Glauber dynamics of the Ising model with mixed couplings in a field on the martini lattice

Every site of the martini lattice, a honeycomb with every second site replaced by a triangle (each triangle site has 2 triangle bonds and 1 linking bond; each lone site has 3 linking bonds) has a spin + or −. A configuration's weight has a factor 4/5 per triangle bond with equal spins, 3 per linking bond with equal spins and 5 per +. At rate 1 each site is redrawn given the rest. Bound the generator's least nonzero decay rate Δ, for all large periodic systems whose sides are multiples of 6 cells.

All bounds and ranges are rounded outwards (lower limits down, upper ones up). The percentage width comes from the printed bounds.

Dobrushin's bound. A one-site difference between two coupled copies heals at rate 1. It spreads to a neighbour no faster than its influence, the total variation by which it changes that neighbour's law. So Δ ≥ 1 − Σ influence. Throughout, outside neighbours are treated as independent, even if shared or adjacent, which only adds cases. A site's law, as one neighbour (the partner) changes, with one row for each value of its odds:
other neighbours | odds +:− without the partner | P(+) if the partner is +, − | influence (decimals rounded up)
triangle site, triangle bond:
triangle +, linking + | 12:1 | 48/53, 15/16 | 27/848
triangle +, linking − | 4:3 | 16/31, 5/8 | 27/248
triangle −, linking + | 75:4 | 15/16, 375/391 | 135/6256
triangle −, linking − | 25:12 | 5/8, 125/173 | 135/1384
triangle site, linking bond:
triangle ++ | 16:5 | 48/53, 16/31 | 640/1643
triangle +− | 5:1 | 15/16, 5/8 | 5/16
triangle −− | 125:16 | 375/391, 125/173 | 0.2366
lone site, linking bond:
linking ++ | 45:1 | 135/136, 15/16 | 15/272
linking +− | 5:1 | 15/16, 5/8 | 5/16
linking −− | 5:9 | 5/8, 5/32 | 15/32
With the largest influences rounded up, weighting triangle and lone sites 8:11 multiplies each term by the neighbour's weight over the site's, and 1 − max(2·27/248 + (11/8)·15/32, (24/11)·0.3896) gives Δ ≥ 0.137.

Pairs. Minus the generator is a sum H of projectors hₓ = 1 − (conditional average over site x), which commute unless adjacent, so H² ≥ H + Σ{h,h′} over bonds. Also {h,h′} ≥ −c(th + h′/t) for any t > 0, with c the two sites' maximal correlation given the rest. The largest distinct values:
bond | their odds without each other | joint weights | c²
triangle | 12:1, 4:3 | [[48,45], [5,3]] | 81²/(93·8·53·48) = 729/210304
triangle | 4:3, 4:3 | [[16,15], [15,9]] | 81²/(31·24·31·24) = 729/61504
triangle | 4:3, 25:12 | [[400,240], [375,144]] | 32400²/(640·519·775·384) = 3645/343232
triangle | 25:12, 25:12 | [[625,375], [375,144]] | 50625²/(1000·519·1000·519) = 18225/1915456
linking | 16:5, 5:1 | [[240,16], [25,15]] | 3200²/(256·40·265·31) = 0.1217
linking | 16:5, 5:9 | [[240,144], [25,135]] | 28800²/(384·160·265·279) = 0.1826
linking | 5:1, 5:9 | [[75,45], [5,27]] | 1800²/(120·32·80·72) = 75/512
linking | 125:16, 5:9 | [[1875,1125], [80,432]] | 720000²/(3000·512·1955·1557) = 0.1109
So c ≤ 27/248 on triangle bonds and 0.4274 on linking bonds. Then weighting triangle and lone sites 2:3 multiplies each term by the neighbour's weight over the site's, and 1 − max(2·27/248 + (3/2)·0.4274, 2·0.4274) gives Δ ≥ 0.141.

The coefficient of h may depend on the other sites, which h leaves alone. An exact check shows {h,h′} + ah + a′h′ ≥ 0 with these a, listed by the site's odds without its partner, for partner +, −:
triangle site, triangle bond: 12:1 → 0.03, 0.15; 75:4 → 0.03, 0.06; 25:12 → 0.07, 0.18; 4:3 → 0.06, 0.18
lone site, linking bond: 45:1 → 0.2, −0.11; 5:1 → 0.35, 0.08; 5:9 → 0.45, 0.2
triangle site, linking bond: 16:5 → 0.54, 0.47; 5:1 → 0.42, 0.35; 125:16 → 0.47, 0.23
Over its bonds, a site's a add up, for example, to 2·0.03 + 0.54 = 0.6 amid triangle ++, linking + (triangle); 2·0.06 + 0.47 = 0.59 amid triangle ++, linking − (triangle); 0.07 + 0.18 + 0.35 = 0.6 amid triangle +−, linking − (triangle); 2·0.18 + 0.23 = 0.59 amid triangle −−, linking − (triangle); 3·0.2 = 0.6 amid linking +++ (lone); −0.11 + 2·0.35 = 0.59 amid linking ++− (lone); 2·0.08 + 0.45 = 0.61 amid linking +−− (lone). The largest possible sum is 0.61, so Δ ≥ 0.39.

Clusters. A semidefinite program shares the products in H² among the bonds and the connected sets of k sites, so that each set's Σb{h,h′} + Σah is ≥ 0 for every boundary. Then Δ ≥ 1 − Σa, summed over the sets that contain a site.
k | shapes | boundary cases | Δ ≥ (each a constant) | Δ ≥ (each a depends on the neighbours) | unknowns in the latter | seconds
2 | 2 | 19 | 0.143 | 0.414 | 20 | 0.03
3 | 3 | 59 | 0.300 | 0.491 | 66 | 0.09
4 | 4 | 107 | 0.506 | 0.542 | 110 | 0.6
5 | 5 | 241 | 0.518 | 0.544 | 190 | 8
Without the positive products of non-neighbours, k = 5 gives 0.447.

Upper bound. Δ ≤ ⟨H²⟩/⟨H⟩ for any test function. Take Σεₓuₓ, with u = 1, −1 on +, − and ε having phases in multiples of π/3 whose differences have mean cosine −1/2 on triangle bonds and 1 on linking bonds (averaging over the pattern's symmetric images gives every such bond that mean), of size 1:3 on triangle and lone sites. With dₓ = hₓuₓ, the ratio is 1 + 2Σ_bonds Re(ε*ε′)⟨dd′⟩/Σ_sites |ε|²⟨d²⟩. Each average lies between its extremes over all boundary conditions of a surrounding patch:
patch | ⟨d²⟩ triangle | ⟨d²⟩ lone | ⟨dd′⟩ triangle | ⟨dd′⟩ linking | Δ ≤
6 sites (0.01 s) | 0.279 to 0.434 | 0.068 to 0.113 | 0.0084 to 0.0282 | −0.0424 to −0.0224 | 0.816
10 sites (0.02 s) | 0.316 to 0.347 | 0.086 to 0.109 | 0.0098 to 0.0117 | −0.0415 to −0.0282 | 0.735
14 sites (0.03 s) | 0.321 to 0.346 | 0.093 to 0.108 | 0.01 to 0.0117 | −0.0407 to −0.0332 | 0.688
20 sites (0.7 s) | 0.339 to 0.345 | 0.1 to 0.108 | 0.0112 to 0.0116 | −0.0406 to −0.0375 | 0.647
Per cell, the last is 1 + (−3·0.0112 − 18·0.0375)/(3·0.345 + 9·0.108). So 0.544 ≤ Δ ≤ 0.647, a width of 16% of the upper bound.